H in a slab of width 4 and in a magnetic field of 1.5: a moment bootstrap for the energy, and which identities to add

An electron moves at distance r from a nucleus of charge 1 fixed at the origin. A magnetic field of strength 1.5 is parallel to z. In the symmetric gauge, and with spin left out, it adds 1.5²/8 times the squared distance from the axis. A hard wall confines it to −2 ≤ z ≤ 2. E is the lowest level with angular momentum 0 about the z axis. In atomic units
  H = −∇²/2 + V, with V = 9(r² − z²)/32 − 1/r.
A large variational calculation gives E ≈ −0.12339 (computed). The task is to prove a lower bound without a basis set.

The configurations are |z| ≤ r with −2 ≤ z ≤ 2. The lowest state is unique and has no nodes, so it is a function of r and z that is even in z. With Δ = ∇²,
  |∇r|² = 1, |∇z|² = 1, ∇r·∇z = z/r, Δr = 2/r, Δz = 0.

Let ψ be the lowest state, ⟨X⟩ the mean of X with weight |ψ|², and g = ∇ ln ψ. For any function f, ⟨f(H − E)⟩ = 0, which after integrating by parts reads
  ⟨f|g|²/2 + f(V − E) − Δf/4⟩ = 0.
For any vector field Y, integrating by parts gives
  ⟨Y·g + div Y/2⟩ = 0,
where div(h∇v) = ∇h·∇v + hΔv. Here Y and ∇f must stay bounded near the charges, have no jumps, and grow at most like a power, so that no boundary term is left. The bootstrap keeps a few of these identities, forgets that they come from a wave function, and allows any probability distribution of the configuration and of g that satisfies them. The bound is the lowest energy of any allowed distribution. An identity that this distribution already satisfies can't improve it alone. One that it violates may not either, if other distributions tie with it. To prove a bound, add the identities with multipliers, so that f and Y become sums. Completing the square in g gives
  ⟨f(V − E) − Δf/4 + div Y/2 − |Y|²/(2f)⟩ ≤ 0, provided that f ≥ 0.
So if the function in these brackets is nowhere negative with E₀ in place of E, then (E − E₀)⟨f⟩ ≥ 0, and E ≥ E₀. “Proved” means that this was verified rigorously for all configurations by Bernstein subdivision. Proved bounds are rounded down, and the gaps and their percentages come from the bounds and E as printed. Limits are for ε → 0⁺, and a vanishing probability can still add to a mean that is large there. The distributions are rounded, so they meet even the kept identities only to within about 3% of their terms.

Each round scans a list of 16 simple identities for single additions, taking each f with its matching Y. It also looks for groups, by adding all the identities up to some degree and, if they gain, dropping the least useful in turn. It sets aside additions that gain too little, are numerically doubtful, or would bring more than 6 new identities or 17 in all. Of the rest it keeps the one with the largest estimate of ln(old gap/new gap)/(n + 1), even if another has a better bound. Here n is the number of identities added, and the gap is to the computed E. Any other additions shown are picked afterwards, and only if their bounds are worse and don't nearly tie. The tests on the distributions also come afterwards, and play no part in the choice.

Start with (1) and (2):
  (1) f = 1: ⟨|g|²⟩/2 + 9⟨r² − z²⟩/32 − ⟨1/r⟩ − E = 0.
  (2) Y = ∇r: ⟨∇r·g⟩ + ⟨1/r⟩ = 0.
With f = 1 and Y = ∇r, E ≥ −0.5 is proved, which leaves a gap of 0.38 to the computed E.
The allowed distribution with the lowest energy is about this one (computed), which no wave function has:
  probability 1 at r = 1, z = 1 (along +z), with g = −∇r

Round 1. Some of the candidate identities, tested on this distribution with E = −0.5:
  (3) Y = z∇z: ⟨z∇z·g⟩ + 1/2 = 0.
    Here the left side is −1.00 + 0.50 ≈ −0.50.
  (4) f = r: ⟨r|g|²⟩/2 − ⟨1/r⟩/2 − 1 + 9⟨r(r² − z²)⟩/32 − E⟨r⟩ = 0.
    Here the left side is 0.50 − 0.50 − 1.00 + 0 + 0.50 ≈ −0.50.
  (5) Y = r∇r: ⟨r∇r·g⟩ + 3/2 = 0.
    Here the left side is −1.00 + 1.50 ≈ 0.50.
Adding identities to those kept so far would give (computed):
  (3): E ≥ −0.40
  (4) and (5): no gain (meaning under about 1% of what is left to gain)
  (3) and (5): E ≥ −0.25
  (5): no gain
Keep (3) and (5). With f = 1 and Y = (1 + 0.4r)∇r − 0.31z∇z, E ≥ −0.254 is proved, which leaves a gap of 0.13.
The allowed distribution with the lowest energy is about this one (computed), which no wave function has:
  probability 0.79 at r = 0.93, z = 0 (at 90° to +z), with g = −1.37∇r
  probability 0.21 at r = 2, z = 2 (at the wall, along +z), with g = −1.8∇r + 0.62∇z
  probability 0.37ε at r = ε, z = 0 (at the origin, at 90° to +z), with g = −∇r

Round 2. Some of the candidate identities, tested on this distribution with E = −0.254:
  (6) f = rz²: ⟨rz²|g|²⟩/2 − ⟨r⟩/2 − 3⟨z²/r⟩/2 − ⟨z²⟩ + 9⟨rz²(r² − z²)⟩/32 − E⟨rz²⟩ = 0.
    Here the left side is 1.17 − 0.58 − 0.63 − 0.84 + 0 + 0.43 ≈ −0.45.
  (7) Y = rz²∇r: ⟨rz²∇r·g⟩ + 5⟨z²⟩/2 = 0.
    Here the left side is −1.98 + 2.10 ≈ 0.12.
  (8) f = r³: ⟨r³|g|²⟩/2 − 3⟨r⟩ − ⟨r²⟩ + 9⟨r³(r² − z²)⟩/32 − E⟨r³⟩ = 0.
    Here the left side is 1.77 − 3.46 − 1.52 + 0.15 + 0.59 ≈ −2.47.
  (9) Y = r³∇r: ⟨r³∇r·g⟩ + 5⟨r²⟩/2 = 0.
    Here the left side is −2.85 + 3.81 ≈ 0.96.
  (10) Y = rz∇z: ⟨rz∇z·g⟩ + ⟨r⟩/2 + ⟨z²/r⟩/2 = 0.
    Here the left side is −0.991 + 0.577 + 0.210 ≈ −0.204.
  (11) f = r²: ⟨r²|g|²⟩/2 − 3/2 − ⟨r⟩ + 9⟨r²(r² − z²)⟩/32 − E⟨r²⟩ = 0.
    Here the left side is 1.23 − 1.50 − 1.15 + 0.17 + 0.39 ≈ −0.86.
  (12) Y = r²∇r: ⟨r²∇r·g⟩ + 2⟨r⟩ = 0.
    Here the left side is −1.93 + 2.31 ≈ 0.38.
  (4) as above.
    Here the left side is 0.98 − 0.66 − 1.00 + 0.18 + 0.29 ≈ −0.21.
Adding identities to those kept so far would give (computed):
  (6) and (7): no gain
  (8) and (9): E ≥ −0.242
  (10), (11) and (12): E ≥ −0.189
  (4): no gain
Keep (10), (11) and (12). Leaving one of them out would give, for example (computed):
  (11) and (12) alone: E ≥ −0.237
  (10) and (11) alone: E ≥ −0.242
With f = 1 + 0.04r² and Y = (1 + 0.3r + 0.18r²)∇r + (−0.133z − 0.16rz)∇z, E ≥ −0.191 is proved, which leaves a gap of 0.068.
One more round was tried, but did not end in a better proved bound.

With 7 identities, the gap is 18% of the first one.